Proving the ground-state spin of a dimer of σ-bonded four-orbital ions with 13 electrons as the crystal field varies

The cluster has eight orbitals and 13 electrons, with model parameters in eV:
- ions A and B: orbitals σ, a, b and c at ε = 0, with σ raised by 1; U = 2, J = 0.3
Each atom has Σ εᵢnᵢ + U Σ nᵢ↑nᵢ↓, plus Kanamori's (U − 5J/2)nᵢnⱼ − 2J Sᵢ·Sⱼ + J(c†ᵢ↑c†ᵢ↓cⱼ↓cⱼ↑ + h.c.) for each pair of its orbitals. The hopping −t Σσ (c†ᵢσ cⱼσ + h.c.) has t = 1.4 for A(σ)–B(σ).

Let H(λ) be this Hamiltonian with λ eV added to the levels of A(b) and B(b). E(S) is the finite model's lowest energy with 13 electrons and total spin S. Which spin is lowest at each point of 1 ≤ λ ≤ 5?

Lower bounds are rounded down (after a tiny safety margin that can shift even round values), intervals where the spin is proved are rounded inwards, and those that contain a crossing outwards. Percentages come from the printed intervals.

Values on a grid prove nothing in between, but each E is a minimum of functions linear in λ, and so is concave. It therefore lies above the chord through any two lower bounds, between their points, and below the straight line ⟨H(λ)⟩ of any one trial state, whose slope is that state's occupation of the raised orbitals. The lower bounds below come from verified Cholesky factorizations (the numbers of multiplets are 168 for S = 1/2 and 56 for S = 3/2; 0.2 s in all), and the lines from the lowest state at each point, rounded upwards.

λ | E(1/2) ≥ | line above E(1/2) | E(3/2) ≥ | line above E(3/2)
1 | 51.6082 | 48.6134 + 2.9949λ | 52.1999 | 50.2001 + 2.0001λ
1.7 | 53.7011 | 48.6345 + 2.9805λ | 53.5999 | 50.2001 + 2.0001λ
2 | 54.3283 | 50.3284 + 2.0001λ | 54.1999 | 50.2001 + 2.0001λ
2.5 | 55.3283 | 50.3284 + 2.0001λ | 55.1999 | 50.2001 + 2.0001λ
3 | 56.3283 | 50.3284 + 2.0001λ | 56.1999 | 50.2001 + 2.0001λ
3.2 | 56.6497 | 53.3613 + 1.0277λ | 56.5999 | 50.2001 + 2.0001λ
5 | 58.4718 | 53.4407 + 1.0063λ | 60.1999 | 50.2001 + 2.0001λ

Between λ = 5 and 3.2, the chord under E(3/2) minus the line 53.4407 + 1.0063λ above E(1/2) goes from 1.7277 to −0.06096, which gives S = 1/2 from 5 down to 3.262. Between λ = 1.7 and 1, the chord under E(1/2) minus the line 50.2001 + 2.0001λ above E(3/2) goes from 0.10083 to −0.5920, which gives S = 3/2 from 1.7 down to 1.5982. The points were chosen one at a time, each near the middle of a long stretch that was still open. Using every interval's chords and the lines from its two ends, they decide this much:

point added | proved | share of the range left open
1 and 5 | S = 1/2 on (1, 1.59) and (3.27, 5) | 42%
2.5 | S = 1/2 on (1, 1.59) and (3.27, 5); S = 3/2 on (2.24, 2.67) | 31%
2 | S = 1/2 on (1, 1.59) and (3.27, 5); S = 3/2 on (1.83, 2.67) | 21%
3 | S = 1/2 on (1, 1.59) and (3.27, 5); S = 3/2 on (1.83, 3.13) | 9.5%
1.7 | S = 1/2 on (1, 1.59) and (3.27, 5); S = 3/2 on (1.6, 3.13) | 3.8%
3.2 | S = 1/2 on (1, 1.5965) and (3.2515, 5); S = 3/2 on (1.5982, 3.2498) | 0.085%

The doublet and the quartet cross somewhere in 1.5965 ≤ λ ≤ 1.5982. At λ = 1.7 their lines' slopes are 2.9805 and 2.0001, so raising λ favours the quartet. The quartet and the doublet cross somewhere in 3.2498 ≤ λ ≤ 3.2515. At λ = 3.2 their lines' slopes are 2.0001 and 1.0277, so raising λ favours the doublet.